Electron capture from Li²⁺ (n = 3) into Cl¹⁶⁺ (n = 13)

An electron in ℝ³ has H = −½Δ − 17/r_A − 3/r_B in atomic units, with A and B fixed R apart. In ξ = (r_A+r_B)/R and η = (r_B−r_A)/R, the level 14rπ of ClLi¹⁹⁺ has axial angular momentum m = 1, no node in ξ and 12 nodes in η, and 15tπ has one more in η (the names are those of the united atom). How close do their energies E come for 30 ≤ R ≤ 45?

Bounds are rounded outwards (lower ones down, upper ones up). Percentages and the tables' bounds on the gap come from the printed numbers.

A's n = 13 parabolic state with n₁ = 0, n₂ = 11 has E ≈ −0.8550 − 3/R − 1287/(34R²) − 489.5/R³, and B's n = 3 state with n₂ = 1 has E ≈ −1/2 − 17/R − 51/(2R²) + 17/R³. To order 1/R these uncertified curves meet at 14/(60/169) = 39.4, and with all their terms at 37.5. Their combinations have 11 + 1 = 12 or 13 nodes in η.

With E = −2p²/R², 2r_Ar_B(H−E) is the sum of X = −∂(ξ²−1)∂ + 1/(ξ²−1) + p²(ξ²−1) − 20Rξ on ξ > 1 and Y = −∂(1−η²)∂ + 1/(1−η²) + p²(1−η²) − 14Rη on |η| < 1. Both levels use X's lowest eigenvalue α, with Y's 13th or 14th β. Those never coincide, so 14rπ and 15tπ can't cross. As α + β grows with p and vanishes at a level, the level is above a trial energy exactly when α + β > 0 there. On Laguerre and Legendre series, X and Y are diagonal plus a sum of squares. Dropping the squares beyond a cut gives exact floors under α and β, and zeroing the coefficients beyond it gives ceilings.
At R = 36.971 and p = 25.8795, 14rπ has α ≤ −666.555 and β ≤ 666.542, so α + β ≤ −0.013, and 15tπ has α ≥ −666.556 and β ≥ 666.559, so α + β ≥ 0.003. In Y, 669.7(1−η²) − 517.6η crests at η = −0.39 with the value 769.7, 103.2 above 14rπ's β ≈ 666.5, so the electron has to tunnel from B to A.

At 36.971, cuts at N Laguerre and L Legendre terms give:
N | L | 14rπ | 15tπ | apart by at least | time
3 | 33 | [−1.007, −0.979] | [−0.983, −0.963] | overlap | 30 ms
3 | 36 | [−0.9879, −0.9799] | [−0.9825, −0.9781] | overlap | 30 ms
3 | 39 | [−0.9825, −0.9799] | [−0.9813, −0.9799] | overlap | 30 ms
4 | 42 | [−0.980038, −0.980020] | [−0.979989, −0.979971] | 0.000031 | 30 ms
5 | 42 | [−0.9800232, −0.9800209] | [−0.9799739, −0.9799718] | 0.000047 | 30 ms
5 | 46 | [−0.9800215, −0.9800212] | [−0.9799724, −0.9799722] | 0.0000488 | 30 ms

From 30 to 45 the two trade places. The last column has each one's probability (uncertified) of being on B's side of the crest in Y's potential.
R | 14rπ | 15tπ | gap ≤ | on B
30 | [−1.100, −1.099] | [−1.036, −1.035] | 0.065 | >0.99, 0.02
36.96 | [−0.98016, −0.98015] | [−0.98006, −0.98005] | 0.00011 | 0.94, 0.06
36.965 | [−0.980088, −0.980087] | [−0.980020, −0.980019] | 6.9×10⁻⁵ | 0.84, 0.16
36.971 | [−0.98002130, −0.98002129] | [−0.97997223, −0.97997222] | 4.91×10⁻⁵ | 0.47, 0.53
36.975 | [−0.979990, −0.979989] | [−0.979929, −0.979928] | 6.2×10⁻⁵ | 0.20, 0.80
36.985 | [−0.97993, −0.97992] | [−0.97980, −0.97979] | 0.00014 | 0.04, 0.96
45 | [−0.949, −0.948] | [−0.891, −0.890] | 0.059 | <0.01, >0.99

A table says nothing between its rows, but the product RE falls as R grows, by the virial theorem. So on a stretch [x, y] the gap is at least (y × 15tπ's floor at y − x × 14rπ's ceiling at x)/y. For instance,
on [42.5, 45], (42.5×0.956 − 45×0.891)/45 ≥ 0.0118;
on [40.8, 42.5], (40.8×0.962 − 42.5×0.915)/42.5 ≥ 0.00852;
on [39.7, 40.8], (39.7×0.966 − 40.8×0.933)/40.8 ≥ 0.00695;
on [36.97185, 36.9728], (36.97185×0.980013 − 36.9728×0.979954)/36.9728 ≥ 3.38×10⁻⁵;
on [36.97096, 36.97185], (36.97096×0.980021 − 36.97185×0.979964)/36.97185 ≥ 3.34×10⁻⁵;
on [36.97008, 36.97096], (36.97008×0.98003 − 36.97096×0.979973)/36.97096 ≥ 3.36×10⁻⁵;
on [32.3, 33.8], (32.3×1.053 − 33.8×1)/33.8 ≥ 0.00626;
on [30, 32.3], (30×1.099 − 32.3×1.012)/32.3 ≥ 0.00874.
50 stretches prove a gap of at least 3.00×10⁻⁵, 74 stretches (2.5 s) prove 4.50×10⁻⁵, and 125 stretches (4.9 s) prove 4.82×10⁻⁵. So the least gap is in [4.82×10⁻⁵, 4.91×10⁻⁵], which fixes it to 1.9%; its top end is 0.0098% of Li²⁺'s n = 3 binding energy.

The slopes of the two series differ by 14/R² − 24.7/R³ − 1519/R⁴ = 0.00893 at R = 37.0. With that, Landau–Zener theory (no bound) gives even odds of capture in one passage at the radial speed π(4.91×10⁻⁵)²/(2 ln 2 × 0.00893) = 6.1×10⁻⁷.